A relativistic kinetic energy with a quadratic-plus-quartic potential in three dimensions

(a) A particle in three dimensions has H = √(p² + M²) + V with M = 0 and V = r⁴/2 + 2r² (ħ = c = 1). Enclose its lowest energy E₀.
(b) As in (a), with V = r⁴/2 + 4r².

Bounds are rounded outwards (lower ones down, upper ones up), and Kato's constant is rounded down. Gaps and percentages come from the rounded numbers as printed.

(a) As e^(−t|p|) preserves positivity, Barta's |p| ≥ (|p|φ)/φ holds for φ > 0. On the Poisson kernel b(b² + r²)^(−2), and on its integral over b, |p| acts as −∂/∂b.

Kato's inequality has the constant 2/π > 5/8 here, so |p| ≥ (5/8)/r. With U = V + (5/8)/r,
  r(U − 7/4) = r⁵/2 + 2r³ − 7r/4 + 5/8 = (r − 1/2)²(r³/2 + r²/2 + 19r/8 + 135/64) + (9/64)(r − 5/6)² ≥ 0
so E₀ ≥ 7/4 = 1.75.

φ = (1/4 + r²)^(−1) gives |p| ≥ 1/(1/4 + r²). With U = V + 1/(1/4 + r²),
  (4r² + 1)(U − 12/5) = 2r⁶ + 17r⁴/2 − 38r²/5 + 8/5 = (r² − 2/5)²(2r² + 10) + r⁴/10 + 2r²/25 ≥ 0
so E₀ ≥ 12/5 = 2.4.

φ = (1 + r²)^(−2) gives |p| ≥ (3 − r²)/(1 + r²). With U = V + (3 − r²)/(1 + r²),
  (r² + 1)(U − 179/66) = r⁶/2 + 5r⁴/2 − 113r²/66 + 19/66 = (r² − 1/3)²(r²/2 + 169/66) + (3/11)(r² − 1/9)² ≥ 0
so E₀ ≥ 179/66 > 2.712.

Upper bound. The state ψ = e^(−a²r²/2) has ⟨H⟩ = 2a/√π + 15/(8a⁴) + 3/a². That is least near a = 1.92, and a = 2 gives E₀ ≤ 4/√π + 15/128 + 3/4 = 111/128 + 4/√π < 3.124.

So 2.712 ≤ E₀ ≤ 3.124, a gap of 13% of the height above M + min V (3.12). Numerically (uncertified) E₀ ≈ 3.1159. On the same scale the lower bounds 1.750, 2.400 and 2.712 miss it by 44%, 23% and 13%, and the upper by 0.26%.

(b) Kato's inequality has the constant 2/π > 5/8 here, so |p| ≥ (5/8)/r. With U = V + (5/8)/r,
  r(U − 17/8) = r⁵/2 + 4r³ − 17r/8 + 5/8 = (r − 1/2)²(r³/2 + r²/2 + 35r/8 + 1/4) + 4(r − 3/8)² + r/32 ≥ 0
so E₀ ≥ 17/8 > 2.12.

φ = (1/4 + r²)^(−1) gives |p| ≥ 1/(1/4 + r²). With U = V + 1/(1/4 + r²),
  (4r² + 1)(U − 3) = 2r⁶ + 33r⁴/2 − 8r² + 1 = 16(r² − 1/4)² + 2r⁶ + r⁴/2 ≥ 0
so E₀ ≥ 3.

φ = (9/16 + r²)^(−2) gives |p| ≥ (9/4 − 4r²/3)/(9/16 + r²). With U = V + (9/4 − 4r²/3)/(9/16 + r²),
  (16r² + 9)(U − 27/8) = 8r⁶ + 137r⁴/2 − 118r²/3 + 45/8 = 8r²(r² − 1/4)² + (145/2)(r² − 239/870)² + 401/2610 ≥ 0
so E₀ ≥ 27/8 > 3.37.

Upper bound. The state ψ = e^(−a²r²/2) has ⟨H⟩ = 2a/√π + 15/(8a⁴) + 6/a². That is least near a = 2.28, and a = 5/2 gives E₀ ≤ 5/√π + 6/125 + 24/25 = 126/125 + 5/√π < 3.83.

So 3.37 ≤ E₀ ≤ 3.83, a gap of 12% of the height above M + min V (3.79). Numerically (uncertified) E₀ ≈ 3.790. On the same scale the lower bounds 2.12, 3.00 and 3.37 miss it by 44%, 21% and 11%, and the upper by 1.1%.